Building the Kantorovich potential of three electrons on 8 sites of a simple cubic lattice

A finite lattice model has three electrons, at most one per site. The sites are A (1,1,0), B (0,0,1), C (0,1,1), D (0,2,1), E (1,2,1), F (0,1,2), G (1,2,2), H (0,1,3). The softened Coulomb pair energy 180/(r + 2) is rounded to w = 60, 53, 48, 45, 42, 40, 35 at squared distances r² = 1, 2, 3, 4, 5, 6, 10. The mean occupations are ρ = A 0.2, B 0.15, C 0.3, D 0.65, E 0.5, F 0.35, G 0.5, H 0.35. A plan is a mixture of configurations (lists of occupied sites) with these means, and V is the least mean repulsion of any plan. No quantum state with these occupations has less.

The pair energies are
   B  C  D  E  F  G  H
A 48 53 48 53 42 42 35
B    60 45 42 53 40 42
C       60 53 60 48 45
D          60 53 53 42
E             48 60 40
F                53 60
G                   48

Given any potential u on the sites, call a configuration's repulsion minus its sum of u its net energy. If c is the lowest of the 56 net energies, averaging gives V ≥ c + Σ u_i ρ_i. Start from the Fermi–Amaldi potential, 2/3 of Σ_{j≠i} w_ij ρ_j, rounded: u = A 86, B 87, C 97, D 83, E 88, F 94, G 86, H 79. The lowest is BEH, with c = 124 − 87 − 88 − 79 = −130, so V ≥ −130 + 260.85 = 130.85.

If every lowest configuration has at most k electrons in a set S, but ρ(S) > k, raising u on S by δ gains δ(ρ(S) − k), until a fuller configuration ties. Each step scans many sets for an S with a large gain. It lists the configurations that are lowest, then one that ties with them soonest and its present net energy.
1. S = DEG has ρ = 1.65 but gets 1 from BEH. BEG has 2 there, at 142 − 87 − 88 − 86 = −119, so δ = 11. Now u = (86, 87, 97, 94, 99, 94, 97, 79), c = −141, V ≥ 138.
2. S = DEFGH has ρ = 2.35 but gets 2 from BEG, BEH. DEH has 3 there, at 142 − 94 − 99 − 79 = −130, so δ = 11. Now u = (86, 87, 97, 105, 110, 105, 108, 90), c = −163, V ≥ 141.85.
3. S = C has ρ = 0.3 but gets none from BEG, BEH, DEH. CEH has 1 there, at 138 − 97 − 110 − 90 = −159, so δ = 4. Now u = (86, 87, 101, 105, 110, 105, 108, 90), c = −163, V ≥ 143.05.
4. S = CDF has ρ = 1.3 but gets at most 1 from BEG, BEH, CEH, DEH. DEF has 2 there, at 161 − 105 − 110 − 105 = −159, so δ = 4. Now u = (86, 87, 105, 109, 110, 109, 108, 90), c = −167, V ≥ 144.25.
5. S = ACD has ρ = 1.15 but gets 1 from CEH, DEF, DEH, DFG. ADF has 2 there, at 143 − 86 − 109 − 109 = −161, so δ = 6. Now u = (92, 87, 111, 115, 110, 109, 108, 90), c = −173, V ≥ 145.15.
6. S = ABEG has ρ = 1.35 but gets 1 from ADF, CDG, CEH, DEF, DEH, DFG. ADG has 2 there, at 143 − 92 − 115 − 108 = −172, so δ = 1. Now u = (93, 88, 111, 115, 111, 109, 109, 90), c = −174, V ≥ 145.5.

The lowest configurations can now be mixed into ρ, and such a plan attains the bound:
probability | configuration | repulsion | sum of u
0.2 | AFG | 42 + 42 + 53 = 137 | 311
0.2 | DEH | 60 + 42 + 40 = 142 | 316
0.15 | BDG | 45 + 40 + 53 = 138 | 312
0.15 | CDG | 60 + 48 + 53 = 161 | 335
0.15 | CEH | 53 + 45 + 40 = 138 | 312
0.15 | DEF | 60 + 53 + 48 = 161 | 335
Hence V = 0.2·137 + 0.2·142 + 0.15·138 + 0.15·161 + 0.15·138 + 0.15·161 = 145.5, which is 50.11 below the mean field, Σ_{i<j} w_ij ρ_i ρ_j ≈ 195.61. Relative to that 50.11, the gap was 29% initially, 15% after step 1, 4.9% after step 3 and 0.70% after step 5.